Ground-state phase diagram of the hard-core lattice gas on the honeycomb lattice

The infinite honeycomb lattice consists of the integer points (x, y) with x − y not divisible by 3, with metric R² = x² + xy + y². Each site has an occupation n = 0 or 1, and H = Σ V nᵢnⱼ − Σ μ nᵢ, counting each pair once, with couplings labelled by symmetry class. No two particles may form a pair of class 1 or 2.

class | R² | example | pairs per site
1 | 1 | (1,0) to (0,1) | 3/2
2 | 3 | (2,0) to (0,1) | 3
3 | 4 | (−1,0) to (1,0) | 3/2
5 | 9 | (−2,0) to (1,0) | 3

Bound the ground-state energy per site, E₀, for all real V₃, V₅ and μ.

With spatial averages θ = ⟨n⟩ and P = ⟨nᵢnⱼ⟩, the energy per site is E = −μθ + (3/2)V₃P₃ + 3V₅P₅. An inequality that holds in every state of a small cluster can be averaged over all the cluster's symmetry images. That makes it a linear constraint on these moments in any configuration, periodic or not. Below, a, b, c, … are the values on a cluster's sites, in order, and brackets give the classes of their pairs.

On the straight row a (−1,0), b (1,0), c (2,0) [bc excluded; ab in class 3; ac in 5], the integer N = b+c−a has ⟨N⟩ = θ and ⟨N²⟩ = 3θ − 2P₃ − 2P₅, so N(N−1) ≥ 0 gives L₁ = θ − P₃ − P₅ ≥ 0.
On the regular hexagon a (1,0), b (2,0), c (0,1), d (2,1), e (0,2), f (1,2) [ab, ac, ad, ae, bc, bd, bf, ce, cf, de, df, ef excluded; af, be, cd in 3], N = a+b+c+d+e+f has ⟨N⟩ = 6θ and ⟨N²⟩ = 6θ + 6P₃, so (N−1)(N−2) ≥ 0 gives L₂ = 1 − 6θ + 3P₃ ≥ 0.
On a (0,−1), b (1,−1), c (−1,0), d (1,0), e (2,0), f (−1,1), g (0,1), k (0,2), add these lines, whose means follow the arrows:
  −(a + b + c + d + f + g) → −6θ
  ag + bf + cd − ek → 2P₃
  ak + ce → 2P₅
Over 21 allowed states the least sum is −1, so L₃ = 1 − 6θ + 2P₃ + 2P₅ ≥ 0.

These, with the obvious P₃ ≥ 0 and P₅ ≥ 0, enclose a polytope with 5 vertices. As E is linear, its least value at a vertex bounds E₀ from below.

vertex | k with Lₖ = 0 | θ | P₃ | P₅ | E
I | 1 | 0 | 0 | 0 | 0
II | 1, 2 | 1/6 | 0 | 1/6 | (3V₅ − μ)/6
III | 1, 3 | 1/4 | 1/4 | 0 | (3V₃ − 2μ)/8
IV | 1, 2, 3 | 1/4 | 1/6 | 1/12 | (V₃ + V₅ − μ)/4
V | 2, 3 | 1/6 | 0 | 0 | −μ/6

Periodic structures realize these:
I: the empty lattice.
II: particles only at (0,1), with periods (3,0), (0,3) (6-site √3×√3 cell).
III: particles only at (0,1), (2,1), with periods (2,2), (−2,4) (8-site 2×2 cell).
IV: particles only where 4x − y ≡ 1, 11 mod 12 (8-site cell).
V: particles only where 4x − y ≡ 1, 8 mod 18 (12-site cell).

As all 5 are realized, the bound is always exact. A realized vertex is a ground state wherever no adjacent vertex (in brackets) is lower:
I: 3V₅ ≥ μ (II), 3V₃ ≥ 2μ (III), μ ≤ 0 (V).
II: μ ≥ 3V₅ (I), 3V₃ ≥ 3V₅ + μ (IV), V₅ ≤ 0 (V).
III: 2μ ≥ 3V₃ (I), 2V₅ ≥ V₃ (IV), 2μ ≥ 9V₃ (V).
IV: 3V₅ + μ ≥ 3V₃ (II), V₃ ≥ 2V₅ (III), μ ≥ 3V₃ + 3V₅ (V).
V: μ ≥ 0 (I), V₅ ≥ 0 (II), 9V₃ ≥ 2μ (III), 3V₃ + 3V₅ ≥ μ (IV).

The last table starts from the box in which each moment has its own range, and admits the Lₖ by cluster size. It counts the region's vertices and those that a structure realizes. The searches whose results were kept took 0.06 s, with candidate clusters and inequalities already listed.

inequalities | vertices | realized | relative volume
none | 8 | 1 | 741
up to 3 sites | 4 | 1 | 123
up to 6 sites | 4 | 3 | 1.14
up to 8 sites | 5 | 5 | 1.00